Temple's bound for H₄³⁺ as a piece of the face-centred cubic lattice

Nuclei 1–4, each of charge 1, are fixed at (0,1,0), (1,0,0), (1,1,1) and (2,2,1), in units of 4/√2. An electron in ℝ³, at distances r₁, …, r₄ from them, has H = −½Δ − 1/r₁ − 1/r₂ − 1/r₃ − 1/r₄ in atomic units. We enclose its ground energy E from a trial function's mean ⟨H⟩ and variance σ².

Bounds are rounded outwards (lower ones down, upper ones up), and gaps come from the printed numbers. Each basis's ⟨H⟩ and Eckart's numerator are rounded up, and ρ and Eckart's denominator down.

The point group Cs makes the sites within {1,2} equivalent. The distances, which the sums use unrounded, are
site | to 1 | to 2 | to 3 | to 4 | others' charge/distance, summed | ⟨H⟩ in its 1s orbital
1 | 0 | 4 | 4 | 6.93 | 0.644 | −1.14
3 | 4 | 4 | 0 | 4 | 0.750 | −1.25
4 | 6.93 | 6.93 | 4 | 0 | 0.539 | −1.04

The ground state has no node, so the group leaves it unchanged, and all trial functions below are invariant too. If ρ is at most the next level of that symmetry, then ⟨(H−E)(H−ρ)⟩ ≥ 0, so E ≥ ⟨H⟩ − σ²/(ρ − ⟨H⟩) once ⟨H⟩ < ρ. Birman–Schwinger with N Sturmian shells on each of the 4 sites and a bounded tail certifies these floors under the first three such levels:
N | lowest | second | third | time
2 | −2.01 | −2.01 | −2.00 | 20 ms
4 | −1.41 | −1.34 | −1.30 | 20 ms
6 | −1.33 | −1.21 | −1.12 | 70 ms
8 | −1.31 | −1.18 | −1.07 | 0.2 s
12 | −1.299 | −1.161 | −1.043 | 2.9 s
So take ρ = −1.17.

As a first trial function u, add up
4e^(−0.4rᵢ²) + 3e^(−2.5rᵢ²) for i = 1,2;
2e^(−0.08r₃²) + 10e^(−0.4r₃²) + 8e^(−2.5r₃²);
e^(−0.4r₄²) + e^(−2.5r₄²).
With T = −½Δ and V = T − H, normalized u has ⟨T⟩ = 0.4394, ⟨V⟩ = 1.7017, ‖Tu‖² = 0.771, 2⟨Tu,Vu⟩ = 2.658 and ⟨V²⟩ = 3.728. So ⟨H⟩ is in [−1.2624, −1.2623] and σ² = ‖Hu‖² − ⟨H⟩² ≈ 0.771 − 2.658 + 3.728 − 1.594, from unrounded integrals, is at most 0.247, which gives E ≥ −1.2624 − 0.247/0.0923 ≥ −3.94.

Now give each site Gaussians with exponents 0.02×2.5ʲ, j = 0–31 for s, 1–10 for p, 1–6 for d and 2–4 for f, and keep their combinations of that symmetry; the interval integrals take 3.3 s. Temple uses the Ritz vector, and Lehmann's bound is Temple's maximized over the basis, which grows in j or in angular momentum, whichever gives the smaller σ². The split is the percentage of σ² within 0.12 of a site, from 0.12 to 1.2, and beyond 1.2 (uncertified).
basis | size | ⟨H⟩ | σ² ≤ | split | Temple | Lehmann | its gap/(−E)
s, j≤3 | 12 | −1.228 | 0.238 | 34/53/13 | −5.34 | −5.02 | 293%
s, j≤6 | 21 | −1.276 | 0.189 | 81/14/5 | −3.06 | −2.74 | 113%
s, j≤10 | 33 | −1.278 | 0.0477 | 75/5/20 | −1.72 | −1.70 | 33%
s, j≤15 | 48 | −1.278 | 0.0154 | 25/13/62 | −1.43 | −1.41 | 10%
sp, j≤15 | 118 | −1.2932 | 0.00536 | 66/7/27 | −1.337 | −1.334 | 3.2%
sp, j≤20 | 133 | −1.2932 | 0.00230 | 21/15/64 | −1.312 | −1.308 | 1.1%
spd, j≤20 | 199 | −1.29422 | 0.000565 | 69/8/23 | −1.2988 | −1.2982 | 0.31%
spd, j≤25 | 214 | −1.29422 | 0.000236 | 26/18/56 | −1.2962 | −1.2956 | 0.11%
spdf, j≤25 | 259 | −1.294274 | 5.75×10⁻⁵ | 68/9/23 | −1.29474 | −1.29467 | 0.031%
spdf, j≤31 | 277 | −1.294274 | 2.43×10⁻⁵ | 25/22/53 | −1.29447 | −1.29440 | 0.0097%
In the last row Temple's bound is 2.43×10⁻⁵/0.124 ≈ 0.00020 under ⟨H⟩, and beats the Sturmian floor −1.299.

Raising the top exponent from 4.9 to 191 divides σ² by 4.0 and lifts Temple's bound by 1.3, while the unrounded ⟨H⟩ moves by 0.002. A missing cusp costs variance in proportion to (charge × ψ)² at the site. The best ψ has |ψ| = 0.19 at {1,2}, |ψ| = 0.44 at {3} and |ψ| = 0.057 at {4}, which, counting every site, predicts shares of 27%, 72% and 1%; within 0.12 of the sites, the row s, j≤6 has 23%, 76% and 1%.

Leaving out some of the 277 functions moves the two unrounded bounds as follows:
left out | ⟨H⟩ rises by | Lehmann falls by
j>10 | 6.8×10⁻⁶ | 0.24
exponents up to 0.05 | 3.5×10⁻⁶ | 3.9×10⁻⁵
p | 0.0051 | 0.033
d | 0.00073 | 0.0076
f | 4.5×10⁻⁵ | 0.00092
those on {1,2} | 0.017 | 0.015
those on {3} | 0.050 | 0.056
those on {4} | 0.00090 | 0.0021

The second level's floor from N = 4, −1.34, is under E itself and can't serve as ρ. With ρ = −1.21 from N = 6, Temple's last gap would be 0.00029 in place of 0.00020. Lehmann's method with two levels under ρ = −1.05 gives E ≥ −1.29434. Its floor for the second level of this symmetry, with the second Ritz value, puts that level in [−1.15356, −1.15343], which is [0.14071, 0.14091] above E. By Eckart's inequality, at most (⟨H⟩ − E)/(ρ − E) ≤ 6.6×10⁻⁵/0.124 ≤ 0.00054 of the last Ritz vector's squared norm lies outside the true state. Altogether −1.29434 ≤ E ≤ −1.294274.